Particular solutions in a notched pentagon

The vertices are A(0, 0), B(3, 0), C(3, 3), D(1, 1) and E(0, 2), anticlockwise. Enclose the lowest eigenvalues of the continuum −∇² with hard walls.

Bounds are rounded outwards (lower ones down, upper ones up), and the relative error ε is rounded up.

In polar coordinates about a corner, with θ = 0 on the next side and continuous across the polygon, write [ν] = J_ν(2.31r) sin νθ. If ν is a multiple of 180°/angle, this vanishes on both adjacent sides. The sum u of the terms below solves −∇²u = 2.31²u exactly, and is fitted to be small on the walls. Every fit starts from an accurate finite-element estimate of the level.

corner | angle | terms | r, θ at (2, 0.8) | value there
A | 90° | −0.03[2] + 0.04[4] − 0.06[6] | 2.154, 21.8° | 0.009
B | 90° | 0.18[2] − 0.05[4] | 1.281, 51.3° | 0.088
C | 45° | −0.29[4] | 2.417, 20.6° | −0.113
D | 270° | 0.69[2/3] − 0.71[4/3] + 0.91[2] − 0.68[8/3] + 0.02[10/3] + 0.59[4] − 0.27[14/3] − 1.29[16/3] | 1.020, 213.7° | 1.022
E | 45° | 0.03[4] | 2.332, 59.0° | −0.010

side | u at its midpoint, corner by corner | proved bound on its size along the side
AB | 0.012 − 0.061 + 0.006 = −0.043 | 0.057
BC | −0.005 + 0.012 − 0.003 = 0.004 | 0.032
CD | 0.0275 − 0.0205 = 0.0070 | 0.014
DE | −0.0184 − 0.0405 + 0.0538 = −0.0051 | 0.012
EA | −0.025 − 0.036 + 0.070 = 0.009 | 0.030

On the disc of radius 0.8 about (2, 0.8), the angular mean of u is 0.996 J₀(2.31r), whose square integrates to 0.996²π×0.8²(J₀² + J₁²), with J₀ = 0.312 and J₁ = 0.582 at the rim. So ‖u‖ ≥ 0.932. Then ε = (wall maximum)√area/‖u‖ ≤ 0.057√5.5/0.932 ≤ 0.15, and Moler–Payne puts a level between 2.31²/(1 ± ε), in [4.64, 6.28]. It is λ₁, since finite elements prove λ₂ ≥ 9.52. Longer sums, with the wavenumber refitted, give:

terms | relative error ε | lower | upper | time
16 | 0.15 | 4.65 | 6.30 | 0.2 s
24 | 0.00091 | 5.3983 | 5.4083 | 0.2 s
32 | 0.00033 | 5.4015 | 5.4052 | 0.3 s
40 | 4.8×10⁻⁵ | 5.40306 | 5.40358 | 0.3 s
48 | 0.00013 | 5.4026 | 5.4041 | 0.5 s

With one corner left out and all 32 terms placed at the others, ε is useless without D (ν = 2/3), 0.00033 without E (ν = 4), 0.00021 without C (ν = 4), 0.00013 without A (ν = 2) and 8.1×10⁻⁵ without B (ν = 2).

Higher levels are enclosed in the same way, and numbered by finite-element bounds on their neighbours.

level | the one before ≤ | the next ≥ | ε, 48 terms | enclosure
2 | 5.41 | 12.3 | 0.00049 | 9.6719 to 9.6815
3 | 9.68 | 14.8 | 0.00017 | 12.4898 to 12.4941
4 | 12.5 | 18.7 | 5.0×10⁻⁵ | 15.0957 to 15.0973